Casimir inequalities for the spin-(3/2, 1, 1, 3/2) Heisenberg chain of linear tetramers

Each cell n ∈ ℤ has spins aₙ, bₙ, cₙ and dₙ of lengths 3/2, 1, 1 and 3/2 (ħ = 1), and

H = Σₙ [4 (aₙ·bₙ + cₙ·dₙ) + bₙ·cₙ + 6 dₙ·aₙ₊₁].

Bound the ground-state energy per cell, e, in exact rationals by adding angular momenta.

Bounds and percentage ranges are rounded outwards (lower ends down, upper ends up). The gap and percentages come from the printed bounds.

Averaged over n, let x = ⟨aₙ·bₙ + cₙ·dₙ⟩/2, y = ⟨bₙ·cₙ⟩ and z = ⟨dₙ·aₙ₊₁⟩, so that e = 8x + y + 6z. A block here is two groups of spins, with one coupling inside each and one between them. The pairs in a group of total length A add up to [A(A + 1) − Σs(s + 1)]/2, and groups of lengths A ≥ B have a scalar product in [−B(A + 1), AB]. A block's lowest level, averaged over its images under the lattice's symmetries, is a linear inequality on the means, and a linear program combines these.

Single bonds give x ≥ −5/2, y ≥ −2 and z ≥ −15/4, so e ≥ −20 − 2 − 45/2 = −89/2 = −44.5.

Blocks of three spins:
- b₁·(a₁ + c₁) ≥ −1×(5/2 + 1), so x + y ≥ −7/2 (the last optimum had −9/2).
- d₁·(c₁ + a₂) ≥ −3/2×(5/2 + 1), so x + z ≥ −21/4 (was −25/4).
Then e = x + (x + y) + 6(x + z) ≥ −5/2 − 7/2 − 63/2 = −75/2 = −37.5. An optimal point is x = −5/2, y = −1, z = −11/4. Such blocks of four, five or six gain nothing in x, y and z alone.

All two-group blocks of up to six among seven consecutive spins (ordered a₁, b₁, c₁, d₁, a₂, …), with 15 unknowns, stay at −75/2.

From above, take products of blocks in which two groups at full length are coupled to their least total spin. The projection theorem gives the moments, and a bond between blocks has their product. Periods of 1 and 2 cells were searched.
- Single spins, repeated every cell: point a₁, c₁ up and b₁, d₁ down. Then x = −3/2, y = −1 and z = −9/4, so e ≤ −53/2 = −26.5.
- Pairs: nothing lower was found.
- Up to five spins, repeated every cell: couple c₁ + a₂ (spin 5/2) with d₁ + b₂ (spin 5/2) to a singlet, so that, for example, ⟨c₁·b₂⟩ = −7/5, ⟨d₁·a₂⟩ = −63/20 and ⟨c₁·d₁⟩ = −21/10. Then x = −21/10, y = 0 and z = −63/20, so e ≤ −357/10 = −35.7.

Numerically, locally translation-invariant density matrices on 7 spins certify e ≥ −36.187 (3 s for the best cluster tried), and a matrix-product state of bond dimension 32 certifies e ≤ −36.038 (2 s). The gap between the rational bounds −75/2 and −357/10 is 1.80, about 5.0% of |e| ≈ 36.038. By the numerical bounds, the rational lower bound's own error is 72 to 82% of that gap.

The matrix-product state has x = −2.173, y = −0.445 and z = −3.035 (uncertified). Its excess over −75/2 is the sum of each inequality's slack times its multiplier:

inequality | slack | multiplier | product
x ≥ −5/2 | 0.327 | 1 | 0.327
x + y ≥ −7/2 | 0.882 | 1 | 0.882
x + z ≥ −21/4 | 0.042 | 6 | 0.252

These products, from the rounded means, add up to 1.461.

With coupling J on the z bonds, e = 8x + y + Jz. The inequalities above give:

J | optimal x, y, z | e ≥
0 to 7 | −5/2, −1, −11/4 | −21 − (11/4)J
7 to 16 | −3/2, −2, −15/4 | −14 − (15/4)J